Temple's bound for an excited level of Li₂H₄⁹⁺ as a piece of the body-centred cubic lattice

Nuclei 1–6, of charges 1, 3, 1, 1, 3, 1, are fixed at (0,0,1), (1,1,0), (2,0,1), (2,2,1), (3,1,0) and (4,2,1), in units of 1/√3. An electron in ℝ³, at distances r₁, …, r₆ from them, has H = −½Δ − 1/r₁ − 3/r₂ − 1/r₃ − 1/r₄ − 3/r₅ − 1/r₆ in atomic units. We enclose the lowest level E that transforms like x under C₂, about the centroid, from a trial function's mean ⟨H⟩ and variance σ².

Bounds are rounded outwards (lower ones down, upper ones up), and gaps come from the printed numbers. Each basis's ⟨H⟩ and Eckart's numerator are rounded up, and ρ and Eckart's denominator down.

The point group C₂ makes the sites within {1,6}, {2,5} and {3,4} equivalent. The distances, which the sums use unrounded, are
site | to 1 | to 2 | to 3 | to 4 | to 5 | to 6 | others' charge/distance, summed
1 | 0 | 1 | 1.15 | 1.63 | 1.91 | 2.58 | 6.43
2 | 1 | 0 | 1 | 1 | 1.15 | 1.91 | 6.12
3 | 1.15 | 1 | 0 | 1.15 | 1 | 1.63 | 8.34

All trial functions below have E's symmetry. If ρ is at most the next level of that symmetry, then ⟨(H−E)(H−ρ)⟩ ≥ 0, so E ≥ ⟨H⟩ − σ²/(ρ − ⟨H⟩) once ⟨H⟩ < ρ. Birman–Schwinger with N Sturmian shells on each of the 6 sites and a bounded tail certifies these floors under the first three such levels:
N | lowest | second | third | time
2 | −14.2 | −8.69 | −8.19 | 20 ms
4 | −10.6 | −7.06 | −5.82 | 30 ms
6 | −10.1 | −6.98 | −5.47 | 80 ms
8 | −9.93 | −6.96 | −5.39 | 0.4 s
10 | −9.874 | −6.956 | −5.364 | 2.1 s
So take ρ = −6.96.

As a first trial function u, add up
4e^(−1.2rᵢ²) + 10e^(−6rᵢ²) + 6e^(−40rᵢ²) for i = 2, and its negative for i = 5.
With T = −½Δ and V = T − H, normalized u has ⟨T⟩ = 6.00, ⟨V⟩ = 15.68, ‖Tu‖² = 104.9, 2⟨Tu,Vu⟩ = 327.1 and ⟨V²⟩ = 337.3. So ⟨H⟩ is in [−9.68, −9.67] and σ² = ‖Hu‖² − ⟨H⟩² ≈ 104.9 − 327.1 + 337.3 − 93.7, from unrounded integrals, is at most 21.5, which gives E ≥ −9.68 − 21.5/2.71 ≥ −17.7.

Now give each site Gaussians with exponents 0.12×2.5ʲ, j = 0–32 for s, 0–16 for p, 0–7 for d and 2–5 for f, and keep their combinations of that symmetry; the interval integrals take 16 s. Temple uses the Ritz vector, and Lehmann's bound is Temple's maximized over the basis, which grows in j or in angular momentum, whichever gives the smaller σ². The split is the percentage of σ² within 0.03 of a site, from 0.03 to 0.3, and beyond 0.3 (uncertified).
basis | size | ⟨H⟩ | σ² ≤ | split | Temple | Lehmann | its gap/(−E)
s, j≤4 | 15 | −9.399 | 29.1 | 35/55/10 | −21.34 | −17.73 | 85%
s, j≤7 | 24 | −9.762 | 17.3 | 84/14/2 | −15.94 | −14.10 | 44%
s, j≤11 | 36 | −9.771 | 3.58 | 90/2/8 | −11.05 | −10.92 | 12%
s, j≤16 | 51 | −9.771 | 0.672 | 50/7/43 | −10.02 | −10.00 | 2.3%
sp, j≤16 | 204 | −9.812 | 0.352 | 95/1/4 | −9.94 | −9.93 | 1.2%
sp, j≤21 | 219 | −9.8125 | 0.0546 | 65/7/28 | −9.832 | −9.830 | 0.18%
sp, j≤26 | 234 | −9.81250 | 0.0239 | 19/17/64 | −9.8209 | −9.8191 | 0.067%
spd, j≤26 | 354 | −9.81325 | 0.00500 | 71/7/22 | −9.8151 | −9.8149 | 0.017%
spd, j≤32 | 372 | −9.813252 | 0.00185 | 22/18/60 | −9.81391 | −9.81372 | 0.0048%
spdf, j≤32 | 456 | −9.813276 | 0.000460 | 51/10/39 | −9.81344 | −9.81343 | 0.0016%
In the last row Temple's bound is 0.000460/2.85 ≈ 0.00016 under ⟨H⟩, and beats the Sturmian floor −9.874.

Raising the top exponent from 279397 to 2.7×10⁷ divides σ² by 6.4 and lifts Temple's bound by 0.11, while the unrounded ⟨H⟩ moves by 4×10⁻⁸. A missing cusp costs variance in proportion to (charge × ψ)² at the site. The best ψ has |ψ| = 0.18 at {1,6}, |ψ| = 2.3 at {2,5} and |ψ| = 0.020 at {3,4}, which, counting every site, predicts shares of <1%, 100% and <1%; within 0.03 of the sites, the row sp, j≤16 has <1%, 100% and <1%.

Leaving out some of the 456 functions moves the two unrounded bounds as follows:
left out | ⟨H⟩ rises by | Lehmann falls by
j>11 | 4.2×10⁻⁵ | 0.74
exponents up to 0.3 | 4.2×10⁻⁷ | 2.4×10⁻⁶
p | 0.0015 | 0.013
d | 0.00036 | 0.0027
f | 2.4×10⁻⁵ | 0.00029
those on {1,6} | 0.0012 | 0.0041
those on {2,5} | 0.74 | 5.1
those on {3,4} | 0.00023 | 0.0025

With ρ = −8.69 from N = 2, Temple's last gap would be 0.00041 in place of 0.00016. Lehmann's method with two levels under ρ = −5.37 gives E ≥ −9.81338. Its floor for the second level of this symmetry, with the second Ritz value, puts that level in [−6.95155, −6.95126], which is [2.86172, 2.86212] above E. By Eckart's inequality, at most (⟨H⟩ − E)/(ρ − E) ≤ 0.00011/2.85 ≤ 3.9×10⁻⁵ of the last Ritz vector's squared norm lies outside the true state. Altogether −9.81338 ≤ E ≤ −9.813276.